An image state outside a metal in a pressing field

The image charge is 1, and its plane lies β = 0.5 behind the wall, so v = 0.25/(z + 0.5). In atomic units H = −½ d²/dz² + V on the continuum z > 0, with a hard wall at 0 and V = −v + 0.01z. Enclose E, the second level.

Bounds are rounded outwards (lower ones down, upper ones up), and coefficients so as to lower each tangent and raise the parabola. Gaps and percentages come from the printed numbers.

Near 0, v ≈ 0.5 − z, and far out v ≈ 0.25/z − 0.125/z². Since V ≥ −0.25/z, the Coulomb level with one node, n = 2, gives E ≥ −0.25²/(2·2²) = −1/128. V is convex in 1/z, so it lies above its tangent at z = 6.4, 0.1253 − 0.6247/z. Hence E ≥ 0.1253 − 0.6247²/(2·2²) ≥ 0.0765. V is concave in z², so it lies below the parabola 0.01486 + 0.0006134z² that touches at z = 10. Its frequency is ω = √0.0012268, so E ≤ 0.01486 + 3.5ω ≤ 0.13745.

Some values, each from the unrounded v:
z | z·v | V | tangent | parabola
0.3 | 0.0938 | −0.310 | −1.96 | 0.0149
0.9 | 0.161 | −0.170 | −0.569 | 0.0154
2 | 0.200 | −0.0800 | −0.187 | 0.0173
5 | 0.227 | 0.00455 | 3.60e-4 | 0.0302
7 | 0.233 | 0.0367 | 0.0361 | 0.0449
9 | 0.237 | 0.0637 | 0.0559 | 0.0645
10 | 0.238 | 0.0762 | 0.0628 | 0.0762
20 | 0.244 | 0.188 | 0.0941 | 0.260
50 | 0.248 | 0.495 | 0.113 | 1.55

Temple's E ≥ ⟨H⟩ − variance/(ρ − ⟨H⟩) needs a floor ρ under all but two levels. The tangent at z = 9, with n = 3, gives 0.1786 − 1.035²/(2·3²) ≥ 0.119. Counting nodes in a staircase below V gives ρ = 0.173.

Lehmann's and Ritz's bounds from z (1 + αz)exp(−αz), with a geometric sequence of α chosen afresh in each row. The moments (uncertified) are Ritz's, and the variance is that of the mixture with the highest Temple bound. Gaps are relative to the last ⟨v⟩.
functions | first α | ratio | ⟨z⟩ | ⟨v⟩ | variance | lower | upper | gap/⟨v⟩ | seconds, given the α
2 | 0.33 | 1.3 | 10.1 | 0.0361 | 4.5e-4 | 0.1103 | 0.1187 | 0.23 | 0.02
3 | 0.39 | 1.2 | 9.65 | 0.0364 | 1.7e-4 | 0.1134 | 0.1164 | 0.080 | 0.02
4 | 0.4 | 1.3 | 9.38 | 0.0368 | 7.0e-5 | 0.1144 | 0.1156 | 0.032 | 0.02
6 | 0.5 | 1.2 | 9.11 | 0.0373 | 7.6e-6 | 0.11476 | 0.11487 | 0.0029 | 0.03
9 | 0.3 | 1.2 | 9.07 | 0.0373 | 1.5e-6 | 0.1148044 | 0.1148107 | 1.7e-4 | 0.04
13 | 0.2 | 1.2 | 9.07 | 0.0373 | 2.5e-8 | 0.11480891 | 0.11480926 | 9.4e-6 | 0.06
18 | 0.2 | 1.2 | 9.07 | 0.0373 | 1.1e-9 | 0.114809200 | 0.114809218 | 4.8e-7 | 0.08

So 0.114809200 ≤ E ≤ 0.114809218. Half of the variance comes from z < 9.5 with two functions, and from z < 15 with 18. Relative to ⟨v⟩, the earlier lower bounds fall short of the best upper one by 329% (Coulomb) and 103% (tangent).

Varying the pressing field:
the pressing field | tangent | parabola | lower | upper
0.0035 | 0.02962 | 0.06308 | 0.047891 | 0.047892
0.007 | 0.0563 | 0.10589 | 0.086248 | 0.086249
0.01 | 0.0765 | 0.13745 | 0.114809 | 0.114810
0.014 | 0.1009 | 0.1754 | 0.149254 | 0.149255
0.028 | 0.1738 | 0.2875 | 0.251892 | 0.251894